Certified correlations of the spin-(1, ½) Ising chain with single-ion anisotropy and a field along z

Each cell n ∈ ℤ has spins aₙ and bₙ of lengths 1 and ½ (ħ = 1), and

H = Σₙ [aˣₙbˣₙ + bˣₙaˣₙ₊₁ + (aᶻₙ)² − 0.75 (aᶻₙ + bᶻₙ)].

Bound the mean of O = aˣₙbˣₙ, averaged over n, in every ground state, and then other correlations.

Bounds, including those on probabilities, are rounded outwards (lower ones down, upper ones up). Widths and probabilities come from the printed bounds.

The spectrum of O runs from −0.5 to 0.5. A matrix-product state of bond dimension χ = 16 has energy at most U = −0.7994 per cell. A ground state of H is a trial state for H + tΣₙO, so if that operator's energy is at least L(t), then t⟨O⟩ ≥ L(t) − U.

For t = 0.25, that operator is the sum of the translates of

K = 0.44 aˣ₁bˣ₁ + 0.81 aˣ₂bˣ₂ + 0.8 bˣ₁aˣ₂ + 0.2 bˣ₂aˣ₃ + 0.2 (aᶻ₁)² + 0.72 (aᶻ₂)² + 0.08 (aᶻ₃)² − 0.14 aᶻ₁ − 0.55 aᶻ₂ − 0.06 aᶻ₃ − 0.42 bᶻ₁ − 0.33 bᶻ₂.

The sectors of K begin at −0.901 for even parity under Π(−1)^(s − m) and −0.905 for odd. So ⟨O⟩ ≥ (−0.905 + 0.7994)/0.25 ≥ −0.423.

For t = −0.25, take

K = 0.14 aˣ₁bˣ₁ + 0.61 aˣ₂bˣ₂ + 0.6 bˣ₁aˣ₂ + 0.4 bˣ₂aˣ₃ + 0.06 (aᶻ₁)² + 0.72 (aᶻ₂)² + 0.22 (aᶻ₃)² − 0.06 aᶻ₁ − 0.53 aᶻ₂ − 0.16 aᶻ₃ − 0.32 bᶻ₁ − 0.43 bᶻ₂.

The sectors of K begin at −0.705 for even parity and −0.7074 for odd. So ⟨O⟩ ≤ (−0.708 + 0.7994)/(−0.25) ≤ −0.365.

Averaged over translations, any state's density matrix on the consecutive sites a₁, b₁, a₂, b₂, a₃, b₃ (written a₁…b₃) has equal marginals on its first and last four spins. Minimizing the energy over all such matrices, at round values of t picked with hindsight from the optimization below, gives:

t | L(t) | ⟨O⟩
−0.5 | −0.619 | ≤ −0.360
−0.2 | −0.7235 | ≤ −0.379
−0.1 | −0.7617 | ≤ −0.377
0.1 | −0.8412 | ≥ −0.418
0.2 | −0.8822 | ≥ −0.414
0.5 | −1.009 | ≥ −0.420

With t optimized for each side, and shown rounded, the interval closes as follows. Each row rests on separate certificates, which are not printed. Widths are fractions of the operator's spectral range.

best cluster tried of each length, by L(0) | L(0) | best t (lower, upper) | ⟨O⟩ | width | time
a₁b₁a₂ | −0.822 | 1.037, −0.55 | −0.441 to −0.319 | 12% | 0.03 s
a₁…b₂ | −0.8077 | 0.54, −0.34 | −0.428 to −0.349 | 7.9% | 0.06 s
a₁…a₃ | −0.8024 | 0.30, −0.23 | −0.418 to −0.372 | 4.6% | 0.2 s
a₁…b₃ | −0.8011 | 0.21, −0.17 | −0.414 to −0.380 | 3.4% | 1 s

Without any U, a₁…b₃ allows −0.5 to 0.5; with U = −0.7948 (χ = 1), −0.428 to −0.361.

The same method bounds other means. The last two columns, from the density matrix that gives L(0) and from the trial state, are uncertified.

operator | spectral range | proved on a₁…b₃ | width | at L(0) | trial state
aˣₙbˣₙ | 1 | −0.414 to −0.380 | 3.4% | −0.398 | −0.401
(aᶻₙ)² | 1 | 0.315 to 0.387 | 7.2% | 0.351 | 0.363
aᶻₙ | 2 | 0.222 to 0.303 | 4.1% | 0.262 | 0.273
bᶻₙ | 1 | 0.184 to 0.242 | 5.8% | 0.213 | 0.208
aᶻₙbᶻₙ | 1 | 0.030 to 0.069 | 3.9% | 0.049 | 0.055
aʸₙbʸₙ | 1 | −0.029 to 0.020 | 4.9% | −0.004 | 0.003
aˣₙaˣₙ₊₁ | 2 | 0.704 to 0.791 | 4.4% | 0.750 | 0.758
aᶻₙaᶻₙ₊₁ | 2 | 0.051 to 0.102 | 2.6% | 0.075 | 0.075
aʸₙaʸₙ₊₁ | 2 | −0.043 to 0.022 | 3.3% | −0.011 | −0.0003

These averages over n have consequences. The spin aₙ has z component 0 with mean probability 61.3 to 68.5%. The signs of ⟨aʸₙbʸₙ⟩ and ⟨aʸₙaʸₙ₊₁⟩ stay open.